A Landau-level droplet of five spin-polarized fermions at L = 29 with inverse-square repulsion: bounds from smaller clusters

Five spin-polarized fermions in the plane are restricted to one Landau level, with orbitals of angular momentum 0, 1, 2, … and total angular momentum L = 29, which leaves 164 states. A pair of relative angular momentum m (odd) has the energy V_m = 1/m, which is 1/r² in the lowest level, scaled. Bound the least interaction energy E.

Bounds are rounded outwards (lower ones down, upper ones up), the certificate's constant down, and the first term of each S(x) up. Gaps come from the printed numbers.

The energy is Σ V_m n_m, where n_m ≥ 0 is the mean number of pairs with that m, so conditions on the n_m bound it from below. The m of the 10 pairs sum to 5/2 times the part of L that isn't in the centre of mass, so Σ m n_m ≤ 5·29/2 = 72.5, a mean m ≤ 29/4. The optimum, on the convex hull of V_m, is n₇ = 8.75 and n₉ = 1.25, with V₇ = 1/7 and V₉ = 1/9, so E ≥ 8.75·(1/7) + 1.25·(1/9) → 1.38.

The guiding-centre structure factor at wave number √x is a mean square. Averaged over directions, that says S(x) = 2.5 exp(x/2) + Σ n_m L_m(x) ≥ 0, with Laguerre's L_m. With the first term rounded up, that optimum has S(0.5) ≈ 3.22 + 8.75·(−0.518) + 1.25·(−0.453) ≈ −1.9. Imposing it at 19 points up to x = 5 gives 1.75, at n₃ ≈ 0.584, n₅ ≈ 6.95, n₁₃ ≈ 0.501 and n₁₅ ≈ 1.97 (rounded afterwards). The rounded certificate is V_m ≥ 0.4629 − 0.0275 m + 0.222 L_m(0.5) + 0.0499 L_m(0.6) for m = 1, 3, …, 29, so E ≥ 10·0.4629 − 0.0275·72.5 − 0.222·3.22 − 0.0499·3.38 ≥ 1.75.

Clusters give another bound. Let e_k(M) be the least energy of k particles with angular momentum M. Any k of the five have the same energy per pair as the whole, and a mean internal M ≤ 29(k − 1)/4, so the lower convex hull of e_k over all M ≤ 29 bounds that energy. Only M near the mean are listed, but the hull also takes in the others, bounded by diagonalization or by the hull for k − 1.
k = 3, mean M ≤ 29/2: for M = 10 to 19, e₃ ≥ 0.7543, 0.7236, 0.55, 0.55, 0.5452, 0.4305, 0.4305, 0.4269, 0.3541, 0.3541. The hull rests on M = 12 and 15, so E ≥ (10/3)·[(1/6)·0.55 + (5/6)·0.4305] ≥ 1.50.
k = 4, mean M ≤ 87/4: for M = 17 to 26, e₄ ≥ 1.7541, 1.2795, 1.2795, 1.2419, 1.1829, 1.026, 1.026, 1.0003, 0.9858, 0.8515. The hull rests on M = 18 and 22, so E ≥ (10/6)·[(1/16)·1.2795 + (15/16)·1.026] ≥ 1.73.

From above, the best single configuration, in the orbitals 0, 5, 7, 8, 9, has n₁, n₃, …, n₁₅ ≈ 1.28, 2.70, 1.96, 0.77, 0.56, 0.68, 1.02, 0.65 and, from all its unrounded n_m, E ≤ 2.96. Diagonalization gives 0.51, 2.67, 2.14, 0.98, 0.72, 0.97, 0.96, 0.65 and E ≤ 2.28.
bound | largest matrix | E ≥ | gap/2.28 | time
pairs | 1 | 1.38 | 39% | –
pairs and S(x) | 1 | 1.75 | 23% | 5 ms
k = 3 | 30 | 1.50 | 34% | 20 ms
k = 4 | 150 | 1.73 | 24% | 40 ms

For L = 26 to 31, the best of these methods, rerun at each L, put E in [1.97, 2.45], [1.89, 2.40], [1.82, 2.35], [1.75, 2.28], [1.68, 1.89], [1.62, 1.89].